A sum of squares for free fermions on an infinite two-leg ladder

The c are fermion operators, and n = c†c. The number of particles is free. H is the sum of h over all shifts of the site numbers by multiples of 2. Enclose the ground-state energy per cell, e₀, for
  (a) h = −n₁ − n₂ − (3c†₁c₂ + c†₁c₃ + c†₂c₄ + h.c.)
  (b) h = −n₁ − n₂ − (2c†₁c₂ + c†₁c₃ + c†₂c₄ + h.c.)

(a) The aim is to write the energy as a constant plus squares A†A, whose means cannot be negative. H is unchanged by complex conjugation and shifts. Average the ground state over the group that these generate, and write ≃ between operators that then have equal means. Then h ≃ −n₁ − n₂ − 6c†₁c₂ − 2c†₁c₃ − 2c†₂c₄. Take
  A₁ = c₁ − c₂ − c₃ + c₄
    A₁†A₁ = n₁ + n₂ + n₃ + n₄ − (c†₁c₂ + c†₁c₃ − c†₁c₄ − c†₂c₃ + c†₂c₄ + c†₃c₄ + h.c.) ≃ 2n₁ + 2n₂ − 4c†₁c₂ − 2c†₁c₃ + 2c†₁c₄ + 2c†₂c₃ − 2c†₂c₄
  A₂ = 7c†₁ + 7c†₂ + 2c†₃ + 2c†₄
    A₂†A₂ = 106 − 49n₁ − 49n₂ − 4n₃ − 4n₄ − (49c†₁c₂ + 14c†₁c₃ + 14c†₁c₄ + 14c†₂c₃ + 14c†₂c₄ + 4c†₃c₄ + h.c.) ≃ 106 − 53n₁ − 53n₂ − 106c†₁c₂ − 28c†₁c₃ − 28c†₁c₄ − 28c†₂c₃ − 28c†₂c₄
Let W = 39A₁†A₁ + 3A₂†A₂, and compare it with the energy term by term:
operator | coefficient in W | in 80h
c†₁c₂ | 39·(−4) + 3·(−106) = −474 | −480
c†₁c₃ | 39·(−2) + 3·(−28) = −162 | −160
c†₂c₄ | 39·(−2) + 3·(−28) = −162 | −160
n₁ | 39·2 + 3·(−53) = −81 | −80
n₂ | 39·2 + 3·(−53) = −81 | −80
c†₁c₄ | 39·2 + 3·(−28) = −6 | 0
c†₂c₃ | 39·2 + 3·(−28) = −6 | 0
1 | 3·106 = 318 | 0
So 80h ≃ W − 318 + n₁ + n₂ − 6c†₁c₂ + 2c†₁c₃ + 6c†₁c₄ + 6c†₂c₃ + 2c†₂c₄. As ⟨W⟩ ≥ 0 and products of n's have means in [0, 1] and the other terms in [−½, ½], e₀ ≥ (−318 − 3 − 1 − 3 − 3 − 1)/80 = −4.1125.

For an upper bound, take the state (unnormalized; a ket lists its sites' occupations, and its own creation operators stand in the order of those sites), repeated every two sites:
  |10⟩ + |01⟩ on sites 1 and 2, with ⟨c†₁c₂⟩ = ⟨n₁⟩ = ⟨n₂⟩ = 1/2
The blocks are created one after another. Between two of them, hopping has mean 0, and densities are independent. This gives −6·(1/2) = −3 from the hopping and −2·(1/2) = −1 from the site terms. So ⟨h⟩ = −4.

Hence −4.1125 ≤ e₀ ≤ −4, a gap of 3.8% of the energy that the trial state gains by hopping (3). A ring of 12 sites gives −4.000 (uncertified).

(b) Average as before. Then h ≃ −n₁ − n₂ − 4c†₁c₂ − 2c†₁c₃ − 2c†₂c₄. Take
  A₁ = c₁ − c₂ − 5c₃ + 5c₄ + 5c₅ − 5c₆
    A₁†A₁ = n₁ + n₂ + 25n₃ + 25n₄ + 25n₅ + 25n₆ − (c†₁c₂ + 5c†₁c₃ − 5c†₁c₄ − 5c†₁c₅ + 5c†₁c₆ − 5c†₂c₃ + 5c†₂c₄ + 5c†₂c₅ − 5c†₂c₆ + 25c†₃c₄ + 25c†₃c₅ − 25c†₃c₆ − 25c†₄c₅ + 25c†₄c₆ + 25c†₅c₆ + h.c.) ≃ 51n₁ + 51n₂ − 102c†₁c₂ − 60c†₁c₃ + 60c†₁c₄ + 10c†₁c₅ − 10c†₁c₆ + 60c†₂c₃ − 60c†₂c₄ − 10c†₂c₅ + 10c†₂c₆
  A₂ = c†₁ − c†₂ + c†₃ − c†₄ + c†₅ − c†₆
    A₂†A₂ = 6 − n₁ − n₂ − n₃ − n₄ − n₅ − n₆ + (c†₁c₂ − c†₁c₃ + c†₁c₄ − c†₁c₅ + c†₁c₆ + c†₂c₃ − c†₂c₄ + c†₂c₅ − c†₂c₆ + c†₃c₄ − c†₃c₅ + c†₃c₆ + c†₄c₅ − c†₄c₆ + c†₅c₆ + h.c.) ≃ 6 − 3n₁ − 3n₂ + 6c†₁c₂ − 4c†₁c₃ + 4c†₁c₄ − 2c†₁c₅ + 2c†₁c₆ + 4c†₂c₃ − 4c†₂c₄ + 2c†₂c₅ − 2c†₂c₆
  A₃ = 5c†₁ + 5c†₂ + 2c†₃ + 2c†₄
    A₃†A₃ = 58 − 25n₁ − 25n₂ − 4n₃ − 4n₄ − (25c†₁c₂ + 10c†₁c₃ + 10c†₁c₄ + 10c†₂c₃ + 10c†₂c₄ + 4c†₃c₄ + h.c.) ≃ 58 − 29n₁ − 29n₂ − 58c†₁c₂ − 20c†₁c₃ − 20c†₁c₄ − 20c†₂c₃ − 20c†₂c₄
Let W = A₁†A₁ + 5A₂†A₂ + 4A₃†A₃:
operator | in W | in 80h
c†₁c₂ | −102 + 5·6 + 4·(−58) = −304 | −320
c†₁c₃ | −60 + 5·(−4) + 4·(−20) = −160 | −160
c†₂c₄ | −60 + 5·(−4) + 4·(−20) = −160 | −160
n₁ | 51 + 5·(−3) + 4·(−29) = −80 | −80
n₂ | 51 + 5·(−3) + 4·(−29) = −80 | −80
c†₁c₄ | 60 + 5·4 + 4·(−20) = 0 | 0
c†₁c₅ | 10 + 5·(−2) = 0 | 0
c†₁c₆ | −10 + 5·2 = 0 | 0
c†₂c₃ | 60 + 5·4 + 4·(−20) = 0 | 0
c†₂c₅ | −10 + 5·2 = 0 | 0
c†₂c₆ | 10 + 5·(−2) = 0 | 0
1 | 5·6 + 4·58 = 262 | 0
So 80h ≃ W − 262 − 16c†₁c₂. Thus e₀ ≥ (−262 − 8)/80 = −27/8 = −3.375.

For an upper bound, take the state, repeated every two sites:
  |10⟩ + |01⟩ on sites 1 and 2, with ⟨c†₁c₂⟩ = ⟨n₁⟩ = ⟨n₂⟩ = 1/2
This gives −4·(1/2) = −2 from the hopping and −2·(1/2) = −1 from the site terms. So ⟨h⟩ = −3.

Hence −3.375 ≤ e₀ ≤ −3, a gap of 19% of the energy that the trial state gains by hopping (2). A ring of 12 sites gives −3.167.